Traces of powers of H for seven Pauli strings on four qubits

Each site has a spin ½ with Pauli matrices X, Y, Z, and a string is a product of these. From symmetries and four moments of the spectrum, bound the lowest eigenvalue E₀ of
  (a) H = 3Z₃ − 2Z₁Z₃ − Z₁Z₄ + 4X₂Z₃ + 2Y₂Z₃ − 4Z₂Y₄ − 3Y₁Y₂Z₃
  (b) H = −Z₃ − Z₁Z₃ − Z₁Z₄ − X₂Z₃ − Y₂Z₃ + Z₂Y₄ − Y₁Y₂Z₃

Bounds are rounded outwards (lower ones down, upper ones up). Percentages come from the rounded numbers as printed.

(a) Let τ be the trace divided by 16, which picks out the constant term. Then τ(H) = 0 and τ(H²) = 9 + 4 + 1 + 16 + 4 + 16 + 9 = 59. The commuting pairs give
  2(3Z₃)(−2Z₁Z₃) = −12Z₁
  2(3Z₃)(−Z₁Z₄) = −6Z₁Z₃Z₄
  2(3Z₃)(4X₂Z₃) = 24X₂
  2(3Z₃)(2Y₂Z₃) = 12Y₂
  2(3Z₃)(−4Z₂Y₄) = −24Z₂Z₃Y₄
  2(3Z₃)(−3Y₁Y₂Z₃) = −18Y₁Y₂
  2(−2Z₁Z₃)(−Z₁Z₄) = 4Z₃Z₄
  2(−2Z₁Z₃)(4X₂Z₃) = −16Z₁X₂
  2(−2Z₁Z₃)(2Y₂Z₃) = −8Z₁Y₂
  2(−2Z₁Z₃)(−4Z₂Y₄) = 16Z₁Z₂Z₃Y₄
  2(−Z₁Z₄)(4X₂Z₃) = −8Z₁X₂Z₃Z₄
  2(−Z₁Z₄)(2Y₂Z₃) = −4Z₁Y₂Z₃Z₄
  2(2Y₂Z₃)(−3Y₁Y₂Z₃) = −12Y₁
so H² = 59 − 12Z₁ − 6Z₁Z₃Z₄ + 24X₂ + 12Y₂ − 24Z₂Z₃Y₄ − 18Y₁Y₂ + 4Z₃Z₄ − 16Z₁X₂ − 8Z₁Y₂ + 16Z₁Z₂Z₃Y₄ − 8Z₁X₂Z₃Z₄ − 4Z₁Y₂Z₃Z₄ − 12Y₁. Pairing equal strings, τ(H³) = 0 and τ(H⁴) = 59² + 12² + 6² + 24² + 12² + 24² + 18² + 4² + 16² + 8² + 16² + 8² + 4² + 12² = 6097.

By Samuelson's inequality, a value taken by a fraction w of a list is within √(variance·(1/w − 1)) of its mean. With w = 1/16, E₀ ≥ −√(59·15) = −√885 ≥ −29.7490.

The string X₃X₄ anticommutes with every term, so −E₀ is a level of equal multiplicity, and E₀² fills at least 1/8 of the spectrum of H². For H², the variance is τ(H⁴) − τ(H²)². Here the mean is 59 and the variance is 6097 − 3481 = 2616. So E₀² ≤ 59 + √(2616·7) = 59 + 2√4578, and E₀ ≥ −13.94.

The best mixed state proportional to (H − b)² has as its energy the lower root of τ(H²)x² − τ(H³)x − τ(H²)². From 59x² − 3481 = 0, E₀ ≤ −√59 ≤ −7.6811. To do better, start from the state with Z₁ = Z₃ = Z₄ = −1, X₂ = 1. With c = cos θ and s = sin θ, U = exp(iθG/2) has U†PU = cP + i·sPG if P anticommutes with G. Apply U in turn for
  G = Y₂Z₃Y₄, c₁ = 4/5, s₁ = −3/5
  G = X₁Y₂, c₂ = 12/13, s₂ = 5/13
  G = Z₂, c₃ = 12/13, s₃ = −5/13
Only products of the fixed strings have nonzero means in the starting state, so ⟨Z₃⟩ = −1, ⟨Z₁Z₃⟩ = c₂ = 12/13, ⟨Z₁Z₄⟩ = c₁c₂ = 48/65, ⟨X₂Z₃⟩ = −c₁c₂c₃ = −576/845, ⟨Y₂Z₃⟩ = c₁c₂s₃ = −48/169, ⟨Z₂Y₄⟩ = −s₁c₂ = 36/65, ⟨Y₁Y₂Z₃⟩ = s₂c₃ = 60/169. This gives ⟨H⟩ = 3·(−1) − 2·(12/13) − 48/65 + 4·(−576/845) + 2·(−48/169) − 4·(36/65) − 3·(60/169) = −2055/169 ≤ −12.1597.

Hence −13.94 ≤ E₀ ≤ −12.1597, a gap of 15% of the trial energy's depth below the spectrum's mean (at 0). Numerically (uncertified) E₀ ≈ −12.3920, so the lower bound has 87% of the slack.

(b) Here τ(H²) = 1 + 1 + 1 + 1 + 1 + 1 + 1 = 7. The commuting pairs give
  2(−Z₃)(−Z₁Z₃) = 2Z₁
  2(−Z₃)(−Z₁Z₄) = 2Z₁Z₃Z₄
  2(−Z₃)(−X₂Z₃) = 2X₂
  2(−Z₃)(−Y₂Z₃) = 2Y₂
  2(−Z₃)(Z₂Y₄) = −2Z₂Z₃Y₄
  2(−Z₃)(−Y₁Y₂Z₃) = 2Y₁Y₂
  2(−Z₁Z₃)(−Z₁Z₄) = 2Z₃Z₄
  2(−Z₁Z₃)(−X₂Z₃) = 2Z₁X₂
  2(−Z₁Z₃)(−Y₂Z₃) = 2Z₁Y₂
  2(−Z₁Z₃)(Z₂Y₄) = −2Z₁Z₂Z₃Y₄
  2(−Z₁Z₄)(−X₂Z₃) = 2Z₁X₂Z₃Z₄
  2(−Z₁Z₄)(−Y₂Z₃) = 2Z₁Y₂Z₃Z₄
  2(−Y₂Z₃)(−Y₁Y₂Z₃) = 2Y₁
so H² = 7 + 2Z₁ + 2Z₁Z₃Z₄ + 2X₂ + 2Y₂ − 2Z₂Z₃Y₄ + 2Y₁Y₂ + 2Z₃Z₄ + 2Z₁X₂ + 2Z₁Y₂ − 2Z₁Z₂Z₃Y₄ + 2Z₁X₂Z₃Z₄ + 2Z₁Y₂Z₃Z₄ + 2Y₁. Pairing equal strings, τ(H³) = 0 and τ(H⁴) = 7² + 2² + 2² + 2² + 2² + 2² + 2² + 2² + 2² + 2² + 2² + 2² + 2² + 2² = 101.

With w = 1/16, E₀ ≥ −√(7·15) = −√105 ≥ −10.2470.

The string X₃X₄ anticommutes with every term, so E₀² fills at least 1/8 of the spectrum of H². Here the mean is 7 and the variance is 101 − 49 = 52. So E₀² ≤ 7 + √(52·7) = 7 + 2√91, and E₀ ≥ −5.1068.

From 7x² − 49 = 0, E₀ ≤ −√7 ≤ −2.6457. To do better, start from the state with Z₁ = Y₂ = Z₃ = Z₄ = 1. Apply U in turn for
  G = Z₂, c₁ = 21/29, s₁ = 20/29
  G = Z₁Z₂X₄, c₂ = 12/13, s₂ = −5/13
  G = X₁Y₂, c₃ = 24/25, s₃ = 7/25
Then ⟨Z₃⟩ = 1, ⟨Z₁Z₃⟩ = c₃ = 24/25, ⟨Z₁Z₄⟩ = c₂c₃ = 288/325, ⟨X₂Z₃⟩ = s₁c₂c₃ = 1152/1885, ⟨Y₂Z₃⟩ = c₁c₂ = 252/377, ⟨Z₂Y₄⟩ = s₂c₃ = −24/65, ⟨Y₁Y₂Z₃⟩ = s₃ = 7/25. This gives ⟨H⟩ = −1 − 24/25 − 288/325 − 1152/1885 − 252/377 − 24/65 − 7/25 ≤ −4.7749.

Hence −5.1068 ≤ E₀ ≤ −4.7749, a gap of 7.0% of the trial energy's depth below the spectrum's mean (at 0). Numerically E₀ ≈ −4.7915, so the lower bound has 95% of the slack.